Choosing operators to bound an electron attachment energy: 5 electrons in 5 orbitals of HOO···Cl···BeH with Cl 1.72 Å from O2 and 4.16 Å from Be

The reacting complex HOO···Cl···BeH, with Cl 1.72 Å from O2 and 4.16 Å from Be, in a straight line. Bond lengths in Å: O2–O3 1.42. We keep 5 electrons in 5 atom-centred combinations of ROHF/6-31G orbitals of the doublet, and freeze the other 34. They are 1 = sp(O2→O3), 2 = sp(O3→O2), 3 = p(Cl→O2), 4 = sp(O2→Cl), 5 = sp(Be).

Let a_p and b_p remove an up and a down electron from orbital p, and E_pq = a_p†a_q + b_p†b_q. Then H = Σ h_pq E_pq + ½ Σ (pq|rs) (E_pq E_rs − δ_qr E_ps) is defined by these rounded integrals, with h_pq = h_qp and (pq|rs) = (qp|rs) = (rs|pq). Any others are set to zero. That can drop small repulsion integrals, apart from their mean field, which we add to h. With that and the rounding, this H is only a model of the active space. Energies are in millihartree.
h11 = −2562, h22 = −1994, h33 = −1739, h44 = −2604, h55 = −749, h12 = −379, h13 = −44, h14 = −168, h15 = 1, h23 = −40, h24 = −73, h34 = −307, h35 = 7, h45 = −2
(11|11) = 947, (11|22) = 478, (11|33) = 336, (11|44) = 799, (11|55) = 102, (22|22) = 918, (22|33) = 244, (22|44) = 389, (22|55) = 95, (33|33) = 597, (33|44) = 402, (33|55) = 151, (44|44) = 928, (44|55) = 107, (55|55) = 414
(12|12) = 11, (13|13) = 2, (14|14) = 68, (24|24) = 2, (34|34) = 12
(11|12) = 5, (11|13) = 13, (11|14) = 23, (11|23) = 2, (11|24) = 9, (11|34) = −10, (11|35) = 4, (11|45) = −2, (22|12) = 4, (22|13) = 11, (22|14) = 22, (22|23) = −6, (22|24) = −3, (22|34) = 4, (22|35) = 2, (33|13) = −3, (33|14) = 12, (33|24) = 8, (33|34) = 23, (33|35) = 7, (44|12) = −7, (44|13) = 8, (44|14) = 24, (44|23) = 2, (44|24) = 12, (44|34) = 4, (44|35) = 5, (44|45) = −3, (55|34) = −3, (55|45) = −2
(12|14) = 5, (12|34) = 2, (13|14) = −2, (14|23) = 2, (14|34) = 4

Let E₁ be the lowest energy of this finite-basis H for 5 electrons with total spin 1/2 (sector 1), and E₂ that for 6 electrons with total spin 1 (sector 2), in the same orbitals. To bound E₂ − E₁ we need both energies from both sides. ⟨H⟩ is linear in the moments γ_pq = ⟨E_pq⟩ and Γ(pq|rs) = ⟨E_pq E_rs⟩ − δ_qr γ_ps, the spin-free one- and two-electron reduced density matrices (RDMs). As H is real, we can take the state to be real, with γ_pq = γ_qp and Γ(pq|rs) = Γ(rs|pq) = Γ(qp|sr). Minimizing ⟨H⟩ over all values of the moments that meet a chosen set of necessary conditions is a semidefinite program, and gives a lower bound (the variational 2-RDM method, or bootstrap).

Our operators are the excitations E_pq, the triplet excitations M_pq = √6 b_p†a_q, the singlet pairs S_pq = b_q a_p + b_p a_q, the triplet pairs T_pq = √6 a_q a_p, the hole pairs S† and T†, and c_p = √2 a_p and c†. The square roots only clear fractions. Averaging a state over all directions of its spin leaves γ and Γ unchanged, so we always do so, for trial states too. Then γ and Γ determine the averages of our operators' products. Normal ordering gives
⟨E_pq†E_rs⟩ = δ_pr γ_qs + Γ(qp|rs)
⟨M_pq†M_rs⟩ = 3δ_pr γ_qs − Γ(qp|rs) − 2Γ(qs|rp)
⟨S_pq†S_rs⟩ = Γ(pr|qs) + Γ(ps|qr)
⟨T_pq†T_rs⟩ = Γ(pr|qs) − Γ(ps|qr)
For holes, add 2δ_pq w_rs + 2δ_rs w_pq − δ_ps w_rq − δ_rq w_ps to each Γ(pq|rs), where w = δ − γ.

The N-representability conditions that we impose are:
- Sum rules, two for the number of electrons and one for the total spin: in sector 1, Σ γ_pp = 5, Σ_r Γ(pq|rr) = 4γ_pq and Σ Γ(pq|qp) = −4, and in sector 2, Σ γ_pp = 6, Σ_r Γ(pq|rr) = 5γ_pq and Σ Γ(pq|qp) = −10.
- Box bounds: 0 ≤ γ_pp ≤ 2, 0 ≤ Γ(pp|qq) ≤ 4, and any other γ is within ±1 and Γ within ±2.
- ⟨A†A⟩ ≥ 0 for each single operator A above.
- The square O†O has ⟨O†O⟩ ≥ 0 for every real combination O of the operators in a chosen basis, so that their moment matrix ⟨A†B⟩ is positive semidefinite. It has a block for each type of operator, and the constant 1 counts as type E. Complete blocks give the P (S, T), Q (S†, T†) and G (E, M) conditions.

This H is small enough to diagonalize, so we do that first. To make a trial state for each sector, we take the main kets of its exact lowest state, and optimize and round their amplitudes. Each trial state, which we don't normalize, gives an upper bound. In its kets, pq creates the singlet pair a_p†b_q† + a_q†b_p†, pp creates a_p†b_p†, and a lone p creates a_p†.
ψ₁ = 100|12 34 5⟩ + 93|12 44 5⟩ + 79|11 34 5⟩ + 75|22 44 5⟩ + 67|22 34 5⟩ + 64|11 44 5⟩ + 57|12 33 5⟩ + 55|11 33 5⟩ + 33|22 33 5⟩ − 12|23 44 5⟩ − 10|13 44 5⟩ + 9|12 33 4⟩ − 9|12 44 3⟩ − 8|22 44 3⟩ + 7|11 33 4⟩ + 7|22 33 4⟩ − 6|11 44 3⟩ + 5|14 23 5⟩ + 5|14 33 5⟩ + 5|24 33 5⟩ − 4|11 23 5⟩ − 4|11 24 5⟩ − 3|11 22 5⟩
Its energy is U₁ ≈ −7604.667, and its correlation energy, counted from the determinant of its most occupied natural orbitals, is 66. The orbitals hold 1.04, 0.96, 0.84, 1.17 and 0.99 electrons.

ψ₂ = 50|12 44 3 5⟩ − 49|12 33 4 5⟩ + 48|22 44 3 5⟩ − 38|22 33 4 5⟩ − 33|11 33 4 5⟩ + 29|11 44 3 5⟩ + 11|11 33 2 5⟩ + 9|11 34 2 5⟩ − 9|22 34 1 5⟩ − 7|22 33 1 5⟩ − 7|22 44 1 5⟩ + 6|11 44 2 5⟩ − 3|11 22 3 5⟩ − 3|11 24 3 5⟩ + 3|33 44 1 5⟩ + 3|33 44 2 5⟩ − 2|14 33 2 5⟩
Its energy is U₂ ≈ −7477.324, and its correlation energy, counted from the determinant of its most occupied natural orbitals, is 39. The orbitals hold 0.91, 1.13, 1.45, 1.51 and 1.00 electrons. We also solve each sector with complete blocks beforehand, and use those bounds and the exact energies to decide when to stop.

Each sector's gap is its U minus its lower bound, a gain is a rise of that bound, and the window on E₂ − E₁ is the sum of the two gaps. We use one basis for both sectors. We start from 47 operators, and add 10 by a quick search in sector 1 that, after each solve, takes the candidate with the highest estimated gain per operator. That gives this basis:
Complete blocks: c, c†
Block E: all but E15, E25, E31, E32, E41, E42, E45, E51, E52 and E53
Block M: M11, M12, M21, M22, M33, M34, M43, M44, M55
Block S: S11, S12, S22, S33, S34, S44, S55
Block S†: S11†, S12†, S22†, S33†, S34†, S44†, S55†
Block T: T12, T13, T23, T34
Block T†: T12†, T23†, T24†, T34†
The bounds are then −7642.8 and −7569.6.

At each step we look for single operators or groups of up to three that would rule out either sector's minimizer, and shortlist them by cheap estimates that use the trial states. We try each candidate by solving both sectors again, and keep the one that narrows the window most per operator. Those that we show or work through are picked afterwards: the winner, the best for each sector alone, and a sample that favours the better ones. We give each with the lowest eigenvalue that its block would have at each sector's minimizer. It can gain only where that is negative. Choices are made before rounding, and ties or very near ties are broken arbitrarily. Gains, losses and computed bounds follow from the rounded gaps, so a very small gain or loss shows as zero. Moments, matrix entries, weights and other diagnostics are each rounded from unrounded values, so they can disagree in the last digits, or show as zero when small. Numbers are computed in floating point unless they are called proved. Proved bounds are rounded outwards, and their differences come from the printed numbers. By the minimizer we mean the optimal moments, taken near their analytic centre if they aren't unique.

The dual solution is a certificate: it writes ⟨H⟩ as the bound plus nonnegative terms, such as weighted squares. A term's slack is its value in ψ, so the slacks add up to the gap and show where the bound, or ψ, falls short. In a tight certificate, an operator's square can therefore have a large weight only if the operator nearly annihilates ψ. A certificate's split into squares isn't unique, so squares that we quote in different places can come from different splits.

Step 1. The gaps are 38.1 and 92.3. We try 24 candidates, and show 6.
The minimizer in sector 1 has Γ(34|54) = 0.49 (0.02 in ψ₁; coefficient 0 in ⟨H⟩), Γ(34|53) = −0.67 (−0.07 in ψ₁; coefficient 0 in ⟨H⟩), Γ(33|45) = −0.33 (0.06 in ψ₁; coefficient 0 in ⟨H⟩), Γ(33|44) = 0.68, Γ(33|55) = 0.84, Γ(34|43) = 0.62, Γ(34|44) = 0.56, Γ(35|53) = −0.27 and Γ(44|44) = 0.50. For O = S35 − 0.9 S44 + 0.8 S34,
⟨O†O⟩ = [Γ(33|55) + Γ(35|53)] + 1.62Γ(44|44) + 0.64[Γ(33|44) + Γ(34|43)] − 3.6Γ(34|54) + 1.6[Γ(33|45) + Γ(34|53)] − 2.88Γ(34|44) = 0.57 + 0.81 + 0.83 − 1.76 − 1.60 − 1.61 = −2.76, against 0.37 in ψ₁.
add | eigenvalue in sector 1 | in sector 2 | gain in sector 1 | in sector 2
M14 | −0.62 | −1.5 | 5.5 | 14.0
M45 | −1.9 | −1.7 | 2.7 | 2.3
S35 | −1.4 | −1.1 | 8.5 | 5.1
S14† | −0.47 | −0.94 | 4.2 | 16.0
T14, T15 | −0.21 | −0.13 | 0.1 | 0.4
T14, T35, T45 | −0.58 | −0.15 | 0.8 | 0.4
We keep S14†, which puts a singlet pair into sp(O2→O3) and sp(O2→Cl). The new certificate in sector 2 has S14† in the square of S14† + 0.32 S11† + 0.23 S44† + 0.09 S34† + …, with weight 47, and its cross terms with S14† supply −104 of the coefficient −336 of γ14 in ⟨H⟩.

Step 2. The gaps are 33.9 and 76.3. We try 22 candidates, and show 9.
Sector 1. Slack in each block or other part of the certificate, leaving out any that rounds to zero: E 14.9, M 2.0, S 0.8, S† 1.5, T 0.7, T† 0.4, c 5.6, c† 8.0.
Sector 1. Terms with most slack, taking at most one from each block: the square of c4† + 0.91 c1† + 0.78 c2† + 0.74 c3† + … with weight 57 has 7; the square of E44 + 0.97 E11 − 0.62 E14 − 0.96 + … with weight 60 has 6; the square of c3 − 0.78 c4 + 0.37 c5 + 0.06 c1 with weight 38 has 6.
The minimizer in sector 1 has Γ(11|35) = −0.74 (−0.05 in ψ₁; coefficient 8 in ⟨H⟩, counting every term with this moment). For A = E11, B = E53 and C = E12,
⟨A†A⟩ = γ11 + Γ(11|11) = 1.40
⟨A†B⟩ = Γ(11|35) = −0.74, ⟨B†B⟩ = γ33 + Γ(35|53) = 0.54
⟨A†C⟩ = γ12 + Γ(11|12) = 1.42, ⟨B†C⟩ = Γ(12|35) = 0.09, ⟨C†C⟩ = γ22 + Γ(12|21) = 1.62
So O = A + 0.9B − 0.8C has ⟨O†O⟩ = −0.86, against 0.45 in ψ₁.
add | eigenvalue 1 | eigenvalue 2 | gain 1 | gain 2
E53 | −0.85 | −0.84 | 7.6 | 12.3
M53 | −1.6 | −1.1 | 2.9 | 4.4
S24 | −0.15 | −0.28 | 4.3 | 5.9
S35 | −1.4 | −0.95 | 8.2 | 4.5
S45 | −0.70 | −0.90 | 1.9 | 4.1
S23† | −0.11 | −0.31 | 0.3 | 2.3
S24† | −0.16 | −0.16 | 3.1 | 2.5
T35, T45 | −0.48 | 0.059 | 0.6 | 0.0
T14† | −0.090 | −0.074 | 2.1 | 0.8
We keep E53, which moves an electron from p(Cl→O2) to sp(Be). The new certificate in sector 2 has E53 in the square of E53 − 0.86 E54 − 0.79 E33 + 3.79 + …, with weight 10.

Step 3. The gaps are 26.32 and 64.0. We try 30 candidates, and show 7.
The minimizer in sector 2 has Γ(12|14) = 0.21 (0.08 in ψ₂; coefficient 10 in ⟨H⟩), Γ(12|24) = −0.54 (−0.19 in ψ₂; coefficient 0 in ⟨H⟩), Γ(11|11) = 0.32, Γ(11|12) = 0.41, Γ(11|22) = 0.75, Γ(12|21) = 0.50, Γ(14|22) = 0.17, Γ(22|44) = 1.60 and Γ(24|42) = −0.83. For O = S11 − 0.7 S12 − 0.7 S24,
⟨O†O⟩ = 2Γ(11|11) + 0.49[Γ(11|22) + Γ(12|21)] + 0.49[Γ(22|44) + Γ(24|42)] − 2.8Γ(11|12) − 2.8Γ(12|14) + 0.98[Γ(12|24) + Γ(14|22)] = 0.64 + 0.61 + 0.38 − 1.15 − 0.59 − 0.36 = −0.47, against 0.27 in ψ₂.
add | eigenvalue 1 | eigenvalue 2 | gain 1 | gain 2
E41 | −0.25 | −0.51 | 6.52 | 11.8
E41, E42 | −0.54 | −0.87 | 10.20 | 23.6
M31 | −0.065 | −0.49 | 0.26 | 3.2
M54 | −1.2 | −0.26 | 0.87 | 0.1
S24 | −0.17 | −0.30 | 4.27 | 6.0
S13† | −0.19 | −0.52 | 0.81 | 5.4
S45† | −0.53 | −0.44 | 2.63 | 2.7
We keep E41, which moves an electron from sp(O2→O3) to sp(O2→Cl).

Step 4. The gaps are 19.80 and 52.2. We try 28 candidates, and show 9.
Sector 1. The off-diagonal moments that lower the minimizer's energy most, relative to ψ₁, are γ14 = 0.087 (0.064 in ψ₁; coefficient −336 in ⟨H⟩), γ13 = 0.00 (−0.04 in ψ₁; coefficient −88 in ⟨H⟩), Γ(44|45) = 0.57 (0.03 in ψ₁; coefficient −6 in ⟨H⟩) and γ24 = 0.055 (0.035 in ψ₁; coefficient −146 in ⟨H⟩).
The minimizer in sector 1 has Γ(12|24) = −0.09 (0.00 in ψ₁; coefficient 0 in ⟨H⟩) and Γ(12|14) = 0.08 (0.04 in ψ₁; coefficient 10 in ⟨H⟩). For A = M21, B = M22 and C = M14,
⟨A†A⟩ = 3γ11 − 2Γ(11|22) − Γ(12|21) = 1.155
⟨A†B⟩ = 3γ12 − 3Γ(12|22) = 1.488, ⟨B†B⟩ = 3γ22 − 3Γ(22|22) = 1.958
⟨A†C⟩ = −3Γ(12|14) = −0.23, ⟨B†C⟩ = −2Γ(12|24) − Γ(14|22) = 0.13, ⟨C†C⟩ = 3γ44 − 2Γ(11|44) − Γ(14|41) = 1.86
So O = A − 0.8B + 0.2C has ⟨O†O⟩ = −0.032, against 0.060 in ψ₁.
add | eigenvalue 1 | eigenvalue 2 | gain 1 | gain 2
E42 | −0.30 | −0.35 | 3.68 | 11.8
E45 | −0.87 | −0.48 | 5.10 | 3.5
M14 | −0.034 | −0.27 | 0.78 | 2.1
S35 | −0.80 | −0.026 | 1.33 | 0.0
S24† | −0.14 | −0.18 | 2.25 | 1.6
S35† | −0.76 | −0.33 | 1.18 | 5.1
T15, T25 | −0.32 | 0.083 | 0.00 | 0.0
T35, T45 | −0.17 | −0.0030 | 0.64 | 0.0
T13† | −0.032 | −0.16 | 0.54 | 0.6
We keep E42, which moves an electron from sp(O3→O2) to sp(O2→Cl). The operator E42 − 1.1 E41 takes an electron from the antibonding combination of sp(O3→O2) and sp(O2→O3), φ2 − 1.1φ1 (where φ_p is orbital p), which holds only 0.09 electrons. So its square averages to only 0.090 in ψ₂, against 0.29 for E42 alone. The new certificate in sector 2 has E42 in the square of E41 − 0.66 E42 + 0.34 E11 − 0.48 + …, with weight 48.

Step 5. The gaps are 16.12 and 40.4. We try 29 candidates, and show 7.
Sector 1. Slack by part: E 8.6, M 2.1, S 0.5, S† 0.8, T 0.3, T† 1.2, c 2.6.
Sector 1. Terms with most slack: the square of E14 + 0.89 E42 − 0.88 E41 − 0.94 + … with weight 32 has 3.3; the square of c3 − 0.87 c4 + 0.35 c5 + 0.14 c1 + … with weight 19 has 2.6; the square of M11 + 0.94 M34 + 0.92 M22 + 0.45 M44 + … with weight 4.8 has 1.0.
The minimizer in sector 1 has Γ(44|45) = 0.56 (0.03 in ψ₁; coefficient −6 in ⟨H⟩) and γ45 = 0.26 (0.04 in ψ₁; coefficient −4 in ⟨H⟩). For A = E45, B = E44 and C = E43,
⟨A†A⟩ = γ55 + Γ(45|54) = 0.46
⟨A†B⟩ = γ45 + Γ(44|45) = 0.82, ⟨B†B⟩ = γ44 + Γ(44|44) = 1.73
⟨A†C⟩ = γ35 + Γ(34|45) = −0.18, ⟨B†C⟩ = γ34 + Γ(34|44) = 1.50, ⟨C†C⟩ = γ33 + Γ(34|43) = 1.44
So O = A − 0.9B + 0.8C has ⟨O†O⟩ = −1.1, against 0.46 in ψ₁.
add | eigenvalue 1 | eigenvalue 2 | gain 1 | gain 2
E45 | −0.90 | −0.57 | 5.14 | 3.9
M53, M54 | −1.9 | −0.91 | 3.49 | 0.9
S15, S25 | −0.41 | −0.71 | 0.04 | 3.1
S45 | −0.74 | −0.38 | 1.53 | 1.4
S23† | −0.045 | −0.35 | 0.48 | 1.9
S35† | −0.82 | −0.39 | 1.32 | 6.9
T35, T45 | −0.20 | 0.042 | 0.99 | 0.0
We keep E45, which moves an electron from sp(Be) to sp(O2→Cl). The operator E45 + 0.8 E35 puts an electron into the bonding combination of sp(O2→Cl) and p(Cl→O2), φ4 + 0.8φ3, which already holds 1.96 electrons. So its square averages to only 0.035 in ψ₁, against 0.41 for E45 alone. The new certificate in sector 1 has E45 in the square of E44 + 0.95 E11 − 0.24 E45 − 0.1 E35 − 3.73 + …, with weight 33.

Step 6. The gaps are 10.98 and 36.5. We try 28 candidates, and show 8.
The minimizer in sector 2 has γ55 = 1.22 (1.00 in ψ₂) and γ35 = −0.28 (0.00 in ψ₂; coefficient 14 in ⟨H⟩). For A = S55† and B = S35†,
⟨A†A⟩ = 4 − 4γ55 + 2Γ(55|55) = 0.00
⟨A†B⟩ = −2γ35 + 2Γ(35|55) = 0.32, ⟨B†B⟩ = 2 − γ33 − γ55 + Γ(33|55) + Γ(35|53) = 0.11
So O = A − 0.8B has ⟨O†O⟩ = −0.44, against 0.010 in ψ₂.
add | eigenvalue 1 | eigenvalue 2 | gain 1 | gain 2
E32 | −0.10 | −0.22 | 3.54 | 3.4
E51, E52 | −0.28 | −0.50 | 0.05 | 4.8
M32 | −0.018 | −0.14 | 0.01 | 0.3
S15 | −0.31 | −0.041 | 0.03 | 0.0
S35 | −0.014 | −0.15 | 0.10 | 2.9
S15†, S24†, S25† | −0.27 | −0.29 | 1.24 | 2.3
S35† | −0.0095 | −0.30 | 0.00 | 7.9
T24 | −0.042 | 0.067 | 0.24 | 0.0
We keep S35†, which puts a singlet pair into p(Cl→O2) and sp(Be).

Step 7. The gaps are 10.98 and 28.58. We try 27 candidates, and show 8.
Sector 1. Slack by part: E 6.2, M 1.4, S 0.5, S† 0.9, T 0.3, T† 0.9, c 0.3, c† 0.5.
The minimizer in sector 2 has γ25 = 0.26 (0.00 in ψ₂; coefficient 0 in ⟨H⟩), Γ(35|54) = −0.28 (−0.02 in ψ₂; coefficient 0 in ⟨H⟩), Γ(23|35) = 0.11 (0.00 in ψ₂; coefficient 0 in ⟨H⟩), γ22 = 1.13, γ55 = 1.19, Γ(23|32) = −0.83, Γ(23|45) = 0.07, Γ(35|53) = −0.85 and Γ(45|54) = −0.92. For O = E35 − 0.9 E32 + 0.7 E45,
⟨O†O⟩ = [γ55 + Γ(35|53)] + 0.81[γ22 + Γ(23|32)] + 0.49[γ55 + Γ(45|54)] − 1.8[γ25 + Γ(23|35)] + 1.4Γ(35|54) − 1.26Γ(23|45) = 0.34 + 0.24 + 0.13 − 0.67 − 0.39 − 0.09 = −0.44, against 0.26 in ψ₂.
add | eigenvalue 1 | eigenvalue 2 | gain 1 | gain 2
E32 | −0.10 | −0.37 | 3.56 | 2.77
M13, M23, M31 | −0.15 | −0.52 | 1.44 | 2.52
M54 | −0.013 | −0.055 | 0.00 | 0.45
S13 | −0.010 | −0.029 | 0.18 | 0.11
S23† | −0.063 | −0.29 | 0.40 | 1.62
T24 | −0.042 | 0.074 | 0.24 | 0.00
T13† | −0.077 | −0.092 | 0.79 | 0.38
T14† | −0.075 | −0.022 | 1.95 | 0.57
We keep E32, which moves an electron from sp(O3→O2) to p(Cl→O2). The operator E32 + 1.2 E42 puts an electron into the bonding combination of p(Cl→O2) and sp(O2→Cl), φ3 + 1.2φ4, which already holds 1.96 electrons. So its square averages to only 0.053 in ψ₁, against 0.55 for E32 alone. The new certificate in sector 1 has E32 in the square of E32 + 0.78 E11 + 0.74 E42 − 1.5 + …, with weight 30.

Step 8. The gaps are 7.42 and 25.81. We try 28 candidates, and show 6.
The minimizer in sector 2 has Γ(34|43) = −0.52 (−0.94 in ψ₂; coefficient 12 in ⟨H⟩) and Γ(33|44) = 1.63 (1.94 in ψ₂). For A = T34† and B = T35†,
⟨A†A⟩ = 6 − 3γ33 − 3γ44 + Γ(33|44) − Γ(34|43) = 0.002
⟨A†B⟩ = −3γ45 + Γ(33|45) − Γ(34|53) = 0.16, ⟨B†B⟩ = 6 − 3γ33 − 3γ55 + Γ(33|55) − Γ(35|53) = 0.78
So O = A − 0.2B has ⟨O†O⟩ = −0.031, against 0.046 in ψ₂.
add | eigenvalue 1 | eigenvalue 2 | gain 1 | gain 2
E31 | −0.17 | −0.24 | 2.01 | 4.10
S13 | −0.015 | −0.036 | 0.11 | 0.25
S23† | −0.030 | −0.31 | 0.75 | 3.41
T24 | −0.0038 | 0.060 | 0.05 | 0.00
T13†, T14† | −0.067 | −0.054 | 1.15 | 2.07
T35† | −0.00045 | −0.032 | 0.00 | 0.42
We keep E31, which moves an electron from sp(O2→O3) to p(Cl→O2). The operator E31 + 1.1 E41 puts an electron into the bonding combination of p(Cl→O2) and sp(O2→Cl), φ3 + 1.1φ4, which already holds 1.99 electrons. So its square averages to only 0.012 in ψ₂, against 0.24 for E31 alone. The new certificate in sector 2 has E31 in the square of E41 − 0.61 E42 + 0.36 E31 − 0.87 + …, with weight 60, and its cross terms with E31 supply −36 of the coefficient −88 of γ13 in ⟨H⟩.

Step 9. The gaps are 5.41 and 21.71. We try 28 candidates, and show 8.
Sector 2. Slack by part: E 9.4, M 9.3, S 0.9, S† 0.9, T† 0.6, c† 0.6.
The minimizer in sector 2 has Γ(25|52) = −0.92 (−0.57 in ψ₂; coefficient 0 in ⟨H⟩), Γ(15|52) = −0.29 (−0.46 in ψ₂; coefficient 0 in ⟨H⟩), Γ(15|51) = −0.78 (−0.47 in ψ₂; coefficient 0 in ⟨H⟩), γ11 = 0.97, γ12 = 0.89 and γ22 = 1.13. For O = E51 − E52,
⟨O†O⟩ = [γ11 + Γ(15|51)] + [γ22 + Γ(25|52)] − 2[γ12 + Γ(15|52)] = 0.19 + 0.21 − 1.20 = −0.80, against 0.053 in ψ₂.
add | eigenvalue 1 | eigenvalue 2 | gain 1 | gain 2
E51, E52 | −0.11 | −0.47 | 0.02 | 6.00
M13, M14 | −0.027 | −0.14 | 0.29 | 0.36
M53, M54 | −0.32 | −0.11 | 0.20 | 0.68
M54 | −0.014 | −0.052 | 0.00 | 0.61
S15, S25 | −0.16 | −0.34 | 0.02 | 4.92
S13† | −0.030 | −0.054 | 0.41 | 0.43
S24† | −0.050 | −0.042 | 0.75 | 0.64
T45† | −0.0025 | −0.033 | 0.01 | 0.49
We keep E51 and E52. The operator E52 − 1.1 E51 takes an electron from the antibonding combination of sp(O3→O2) and sp(O2→O3), φ2 − 1.1φ1, which holds only 0.09 electrons. So its square averages to only 0.051 in ψ₂, against 0.56 for E52 alone. The new certificate in sector 2 has E52 in the square of E51 − 0.88 E52 + …, with weight 14.

Step 10. The gaps are 5.39 and 15.71. We try 29 candidates, and show 7.
Sector 2. Slack by part: E 8.4, M 4.9, S 0.7, S† 0.7, T† 0.5, c† 0.5.
Sector 2. Terms with most slack: the square of M22 + 0.81 M11 + 0.76 M12 + 0.71 M21 + … with weight 19 has 3.4; the square of E11 + 0.89 E44 − 0.38 E43 − 2.15 + … with weight 251 has 3.1.
The minimizer in sector 2 has Γ(15|52) = −0.54 (−0.46 in ψ₂; coefficient 0 in ⟨H⟩), Γ(25|52) = −0.72 (−0.57 in ψ₂; coefficient 0 in ⟨H⟩), Γ(15|51) = −0.64 (−0.47 in ψ₂; coefficient 0 in ⟨H⟩) and γ55 = 1.09. For O = E25 + 0.9 E15,
⟨O†O⟩ = [γ55 + Γ(25|52)] + 0.81[γ55 + Γ(15|51)] + 1.8Γ(15|52) = 0.37 + 0.36 − 0.97 = −0.24, against 0.039 in ψ₂.
add | eigenvalue 1 | eigenvalue 2 | gain 1 | gain 2
E15 | −0.044 | −0.034 | 0.03 | 0.00
E15, E25 | −0.19 | −0.26 | 0.28 | 3.56
S24 | −0.010 | −0.011 | 0.19 | 0.28
S24† | −0.050 | −0.069 | 0.75 | 0.41
T13†, T45† | −0.016 | −0.062 | 0.21 | 1.47
T14† | −0.015 | −0.026 | 0.29 | 0.74
T45† | −0.0050 | −0.028 | 0.03 | 0.69
We keep E15 and E25. To see why E25 and E15 go together, note that E25|12 44 3 5⟩ = −E15|22 44 3 5⟩. These kets have amplitudes 50 and 48 in ψ₂, so they cancel in E25 + E15. Its square averages to 0.048 in ψ₂, against 0.43 for E25 alone. The new certificate in sector 2 has E15 in the square of E25 + 0.91 E15 + 0.08 E23 + 0.08 E51 + …, with weight 20.

Step 11. The gaps are 5.11 and 12.15. We try 30 candidates, and show 7.
The minimizer in sector 2 has γ55 = 1.04 (1.00 in ψ₂). For A = S55†, B = S14† and C = S24†,
⟨A†A⟩ = 4 − 4γ55 + 2Γ(55|55) = 0.0007
⟨A†B⟩ = 2Γ(15|45) = 0.0047, ⟨B†B⟩ = 2 − γ11 − γ44 + Γ(11|44) + Γ(14|41) = 0.172
⟨A†C⟩ = 2Γ(25|45) = 0.009, ⟨B†C⟩ = −γ12 + Γ(12|44) + Γ(14|42) = −0.216, ⟨C†C⟩ = 2 − γ22 − γ44 + Γ(22|44) + Γ(24|42) = 0.309
So O = A − 0.4B − 0.3C has ⟨O†O⟩ = −0.0050, against 0.0042 in ψ₂.
add | eigenvalue 1 | eigenvalue 2 | gain 1 | gain 2
M13 | −0.0011 | −0.0082 | 0.02 | 0.24
S14 | −0.017 | −0.0050 | 0.23 | 0.10
S14, S24 | −0.058 | −0.025 | 0.99 | 0.48
S15†, S25†, S45† | −0.046 | −0.053 | 0.04 | 0.50
S24† | −0.047 | −0.038 | 0.83 | 0.64
T13† | −0.015 | −0.030 | 0.19 | 1.00
T25† | −0.00058 | −0.0089 | 0.01 | 0.11
We keep S24†, which puts a singlet pair into sp(O3→O2) and sp(O2→Cl). The new certificate in sector 1 has S24† in the square of S12† + 0.86 S14† + 0.8 S22† + 0.7 S44† + 0.65 S24† + …, with weight 10, and its cross terms with S24† supply −40 of the coefficient −146 of γ24 in ⟨H⟩.

Step 12. The gaps are 4.28 and 11.51. We try 29 candidates, and show 6.
Sector 1. Terms with most slack: the square of E22 + 0.64 E11 + 0.31 E41 − 1.97 + … with weight 228 has 0.6; the square of M43 − 0.87 M44 − 0.74 M34 − 0.62 M21 + … with weight 20 has 0.28; the square of T34† − 0.05 T24† − 0.03 T23† − 0.03 T12† with weight 83 has 0.27.
Sector 2. Slack by part: E 8.6, M 1.3, S 0.7, S† 0.4, T† 0.4, c† 0.1.
Sector 2. Terms with most slack: the square of E11 + 0.89 E44 − 0.38 E12 − 2.01 + … with weight 263 has 2.3; the square of M43 + 0.92 M33 + 0.64 M12 − 0.59 M21 + … with weight 17 has 0.8.
The minimizer in sector 2 has Γ(34|43) = −0.80 (−0.94 in ψ₂; coefficient 12 in ⟨H⟩) and Γ(33|44) = 1.85 (1.94 in ψ₂). For A = T34† and B = T45†,
⟨A†A⟩ = 6 − 3γ33 − 3γ44 + Γ(33|44) − Γ(34|43) = 0.001
⟨A†B⟩ = 3γ35 + Γ(34|45) − Γ(35|44) = −0.12, ⟨B†B⟩ = 6 − 3γ44 − 3γ55 + Γ(44|55) − Γ(45|54) = 0.95
So O = A + 0.1B has ⟨O†O⟩ = −0.014, against 0.013 in ψ₂.
add | eigenvalue 1 | eigenvalue 2 | gain 1 | gain 2
M41 | −0.0070 | −0.000032 | 0.16 | 0.00
M54 | −0.0025 | −0.018 | 0.01 | 0.38
S24 | −0.011 | −0.0083 | 0.29 | 0.28
T13† | −0.014 | −0.021 | 0.41 | 0.64
T13†, T14† | −0.021 | −0.045 | 0.53 | 1.11
T45† | −0.0013 | −0.015 | 0.04 | 0.50
We keep T13†, which puts a triplet pair into sp(O2→O3) and p(Cl→O2). The new certificate in sector 2 has T13† in the square of T34† − 0.38 T12† − 0.13 T13† − 0.11 T23† + …, with weight 87, and its cross terms with T13† supply −69 of the coefficient −336 of γ14 in ⟨H⟩.

Step 13. The gaps are 3.87 and 10.87. We try 31 candidates, and show 8.
Sector 1. Slack by part: E 2.40, M 0.57, S 0.14, S† 0.31, T 0.03, T† 0.42.
The minimizer in sector 1 has Γ(25|35) = −0.019 (0.000 in ψ₁; coefficient 0 in ⟨H⟩). For A = S55, B = S34, C = S44 and D = S23,
⟨A†A⟩ = 2Γ(55|55) = 0
⟨A†B⟩ = 2Γ(35|45) = 0.003, ⟨B†B⟩ = Γ(33|44) + Γ(34|43) = 1.235
⟨A†C⟩ = 2Γ(45|45) = 0.003, ⟨B†C⟩ = 2Γ(34|44) = 1.156, ⟨C†C⟩ = 2Γ(44|44) = 1.121
⟨A†D⟩ = 2Γ(25|35) = −0.038, ⟨B†D⟩ = Γ(23|34) + Γ(24|33) = −0.052, ⟨C†D⟩ = 2Γ(24|34) = 0.038, ⟨D†D⟩ = Γ(22|33) + Γ(23|32) = 0.34
So O = A + 0.3B − 0.3C + 0.2D has ⟨O†O⟩ = −0.0084, against 0.0094 in ψ₁.
add | eigenvalue 1 | eigenvalue 2 | gain 1 | gain 2
M14 | −0.0025 | −0.0069 | 0.12 | 0.21
M24 | −0.0019 | −0.0066 | 0.06 | 0.20
M32 | −0.0077 | −0.000018 | 0.23 | 0.00
M45 | −0.0083 | −0.000013 | 0.15 | 0.00
S23 | −0.015 | −0.0026 | 0.20 | 0.08
S24 | −0.012 | −0.012 | 0.28 | 0.36
S13† | −0.0082 | −0.012 | 0.07 | 0.11
T45† | −0.0015 | −0.018 | 0.03 | 0.60
We keep S24, which takes a singlet pair from sp(O3→O2) and sp(O2→Cl). The new certificate in sector 2 has S24 in the square of S12 − 0.7 S22 − 0.63 S11 + 0.61 S34 + 0.15 S24 + …, with weight 18, and its cross terms with S24 supply 3.2 of the coefficient 4 of Γ(23|44) in ⟨H⟩.

Step 14. The gaps are 3.59 and 10.51. We try 31 candidates, and show 8.
The minimizer in sector 2 has Γ(34|43) = −0.82 (−0.94 in ψ₂; coefficient 12 in ⟨H⟩) and Γ(33|44) = 1.86 (1.94 in ψ₂). For A = T34† and B = T45†,
⟨A†A⟩ = 6 − 3γ33 − 3γ44 + Γ(33|44) − Γ(34|43) = 0.003
⟨A†B⟩ = 3γ35 + Γ(34|45) − Γ(35|44) = −0.14, ⟨B†B⟩ = 6 − 3γ44 − 3γ55 + Γ(44|55) − Γ(45|54) = 0.95
So O = A + 0.1B has ⟨O†O⟩ = −0.016, against 0.013 in ψ₂.
add | eigenvalue 1 | eigenvalue 2 | gain 1 | gain 2
M24 | −0.0014 | −0.0051 | 0.05 | 0.16
M35 | −0.0062 | −0.000067 | 0.12 | 0.00
M41 | −0.0083 | −0.00029 | 0.21 | 0.01
S13, S14 | −0.016 | −0.016 | 0.09 | 0.37
S13, S14, S23 | −0.033 | −0.081 | 0.22 | 1.46
S23 | −0.0049 | −0.0061 | 0.01 | 0.10
T14† | −0.015 | −0.027 | 0.13 | 0.41
T45† | −0.0011 | −0.019 | 0.02 | 0.62
We keep T45†, which puts a triplet pair into sp(O2→Cl) and sp(Be). The new certificate in sector 2 has T45† in the square of T34† − 0.41 T12† − 0.13 T13† + 0.05 T45† + …, with weight 90.

Step 15. The gaps are 3.57 and 9.89. We try 29 candidates, and show 9.
The minimizer in sector 2 has Γ(33|33) = 0.85 (0.92 in ψ₂) and γ34 = 0.539 (0.513 in ψ₂; coefficient −614 in ⟨H⟩). For A = S13†, B = S14† and C = S33†,
⟨A†A⟩ = 2 − γ11 − γ33 + Γ(11|33) + Γ(13|31) = 0.317
⟨A†B⟩ = −γ34 + Γ(11|34) + Γ(13|41) = −0.232, ⟨B†B⟩ = 2 − γ11 − γ44 + Γ(11|44) + Γ(14|41) = 0.174
⟨A†C⟩ = −2γ13 + 2Γ(13|33) = 0.108, ⟨B†C⟩ = 2Γ(13|43) = −0.058, ⟨C†C⟩ = 4 − 4γ33 + 2Γ(33|33) = 0.058
So O = A + B − 0.7C has ⟨O†O⟩ = −0.015, against 0.0012 in ψ₂.
add | eigenvalue 1 | eigenvalue 2 | gain 1 | gain 2
M24 | −0.0014 | −0.0050 | 0.06 | 0.14
M35 | −0.013 | −0.000044 | 0.15 | 0.00
M41 | −0.0081 | −0.00024 | 0.21 | 0.01
S13, S14, S23 | −0.039 | −0.077 | 0.23 | 1.29
S13† | −0.013 | −0.017 | 0.13 | 0.15
S15†, S25† | −0.038 | −0.051 | 0.03 | 0.64
S23† | −0.012 | −0.028 | 0.04 | 0.44
T45 | −0.010 | 0.14 | 0.09 | 0.00
T14† | −0.014 | −0.023 | 0.14 | 0.31
We keep S13, S14 and S23.

With 19 operators added, the gaps are 3.34 and 8.60. We stop here to keep the program small. Complete blocks would leave 2.247 and 6.51. This is what each of the earlier choices is now worth:
operators | loss in sector 1 if removed | in sector 2
S14† | 0.70 | 1.20
E53 | 5.78 | 7.54
E41 | 1.31 | 1.83
E42 | 0.81 | 2.26
E45 | 2.62 | 3.27
S35† | 0.02 | 3.22
E32 | 1.28 | 3.52
E31 | 0.53 | 0.69
E51, E52 | 0.33 | 9.09
E15, E25 | 0.41 | 4.19
S24† | 0.42 | 0.16
T13† | 0.26 | 0.94
S24 | 0.16 | 0.83
T45† | 0.03 | 0.45

The sum-of-squares certificate for the conditions that we chose, rounded to rational numbers and verified in exact arithmetic, proves E₁ ≥ −7608.01. These are some of its main squares:
weight | operator | slack
554 | E11 + 0.8 E44 + 0.45 E22 − 2.7 + … | 0.46
437 | E22 + 0.4 E12 − 0.35 E21 − 1.3 + … | 0.35
258 | E33 + 0.44 E43 − 0.28 E34 − 1.09 + … | 0.29
29 | M12 − 0.8 M21 − 0.75 M11 + 0.57 M22 + … | 0.18
The sum E11 + E22 counts the electrons in sp(O2→O3) and sp(O3→O2) together, and that number fluctuates much less than its parts: its variance is 0.0070 in ψ₁, against 0.36 for E11 alone.

The sum-of-squares certificate for the conditions that we chose, rounded to rational numbers and verified in exact arithmetic, proves E₂ ≥ −7485.93. These are some of its main squares:
weight | operator | slack
322 | E11 + 0.76 E44 + 0.34 E21 − 2.12 + … | 1.4
270 | E22 − 0.43 E21 + 0.35 E12 − 1.12 + … | 0.7
34 | S22† + 0.91 S12† + 0.39 S44† + 0.38 S11† + … | 0.1
13 | M12 − 0.85 M21 + 0.77 M43 − 0.7 M11 + … | 0.6

With the trial states, we have proved −7608.01 ≤ E₁ ≤ −7604.66 and −7485.93 ≤ E₂ ≤ −7477.32, and so 118.73 ≤ E₂ − E₁ ≤ 130.69. In particular, sector 1 is the lower. This holds for this rounded H, and is not a bound for the real molecule. Our earlier diagonalization gave E₂ − E₁ ≈ 127.08.